A spin glass with local fields on the triangular tube, repeating every 15 sites

The infinite triangular tube has sites (0,0,0), (0,1,0), (0,0,1), repeated with period (1,0,0), with metric R² = x² + y² + yz + z². Spins σ = ±1 have H = −Σ J σσ′ − Σ η σ, with bonds on the pairs at R² = 1. The couplings have period (5,0,0). A cell's sites are a (0,0,0), b (1,0,0), c (2,0,0), d (3,0,0), e (4,0,0), f (0,1,0), g (1,1,0), h (2,1,0), i (3,1,0), j (4,1,0), k (0,0,1), l (1,0,1), m (2,0,1), n (3,0,1), o (4,0,1). Two letters name a bond, which may cross into the next cell. Unless listed, J = 1 and η = 0.

Sample 1: J = −1 on bc, no; η = −1 on d, j, k; η = 1 on g; η = −2 on b; η = 2 on i, l.
Sample 2: J = −1 on af, bl, dn; η = −1 on l; η = 1 on b, g; η = −2 on f, o; η = 2 on h.
Sample 3: J = −1 on af, ak, bg, bl, cm, mn; η = −1 on e; η = −2 on h, j; η = 2 on c.
Sample 4: J = −1 on af, ch, eo, ko, mn; η = −1 on k, l; η = 1 on b, d, j, n; η = −2 on i; η = 2 on a, c, e, h.

Bound each sample's ground-state energy per cell, E₀, over all configurations of the infinite lattice.

Per cell, E = −S + 2W, where S is the sum of the strengths |J| and |η|, and W is that sum over the broken (positive) terms. A loop with a negative product of J, or a path [a…b] with a negative product of J and its two end fields, must break one of these terms. If such loops and paths are weighted so that those through each term add to at most its strength, their total weight is at most W. Those tried here repeat no letter, paths have at most 6 terms, and loops must close in the infinite lattice.

Sample 1 has S = 40. Its shortest candidates have 3 terms ([bg], [bl], [di], [ij], [kl]), and the best weights give W ≥ 5. Breaking bg, bl, di, ij, kl in every cell would pay for these, but gives deon no break. Allowing up to 4, 5 terms (16, 47 candidates) gives 6, 7.
The certificate puts weight 1 on [bl], [di], [ij], [kl], bchg, deon, [bafg]. So E₀ ≥ −40 + 2·7 = −26.
Setting σ = +1 on the whole cell breaks bc, no, b, d, j, k (a single letter is a field), so W = 7 and E₀ = −26. The shortest loops and paths proved 71% of W. A ground state can break terms with spare strength only at zero density, and here these are ae, ak, cd, cm, ej, fj, fk, gl, hi, hm, in, jo, ko, lm, mn.

Sample 2 has S = 39. Its shortest candidates have 3 terms ([fg], [gl], afk, bgl, din), and the best weights give W ≥ 4. Breaking af, di, fg, gl in every cell would pay for these, but gives ablk no break. Allowing up to 4, 5 terms (17, 54 candidates) gives 5, 7.
The certificate puts weight 1 on afk, bgl, din, [fg], [hml], [baeo], [hijo]. So E₀ ≥ −39 + 2·7 = −25.
Setting σ = −1 on the whole cell breaks af, bl, dn, b, g, h, so W = 7 and E₀ = −25. The shortest loops and paths proved 57% of W. Strength is spare on bc, cd, ch, cm, de, ej, fj, gh, kl, ko, mn, no, f.

Sample 3 has S = 37. Its shortest candidates have 3 terms ([ch], chm), and the best weights give W ≥ 1. Breaking ch in every cell would pay for these, but gives aeok no break. Allowing up to 4 terms (7 candidates) gives 4.
The certificate puts weight 1 on [ch], aeok, hinm, [cde]. So E₀ ≥ −37 + 2·4 = −29.
Setting σ = +1 only on a, b, c breaks ae, cd, ch, mn, so W = 4 and E₀ = −29. The shortest loops and paths proved 25% of W. Strength is spare on ab, af, bc, bg, bl, cm, di, dn, ej, fg, fj, fk, gh, gl, ij, jo, kl, lm, no, h, j.

Sample 4 has S = 46. Its shortest candidates have 3 terms ([ak], [bl], [ch], [di], [hi], [ij], [in], afk, chm, ejo), and the best weights give W ≥ 6. Breaking ak, bl, ch, ej, i in every cell would pay for these, but gives abgf no break. Allowing up to 4 terms (42 candidates) gives 9.
The certificate puts weight 1 on [ak], [bl], [ch], [hi], [ij], abgf, deon, fjok, [cmn]. So E₀ ≥ −46 + 2·9 = −28.
Setting σ = +1 on the whole cell breaks af, ch, eo, ko, mn, i, k, l, so W = 9 and E₀ = −28. The shortest loops and paths proved 67% of W. Strength is spare on ae, bc, cd, di, ej, gh, gl, hm, in, kl, lm, a, d, e.

All this took 0.1 s, with the cell's loops and paths already listed.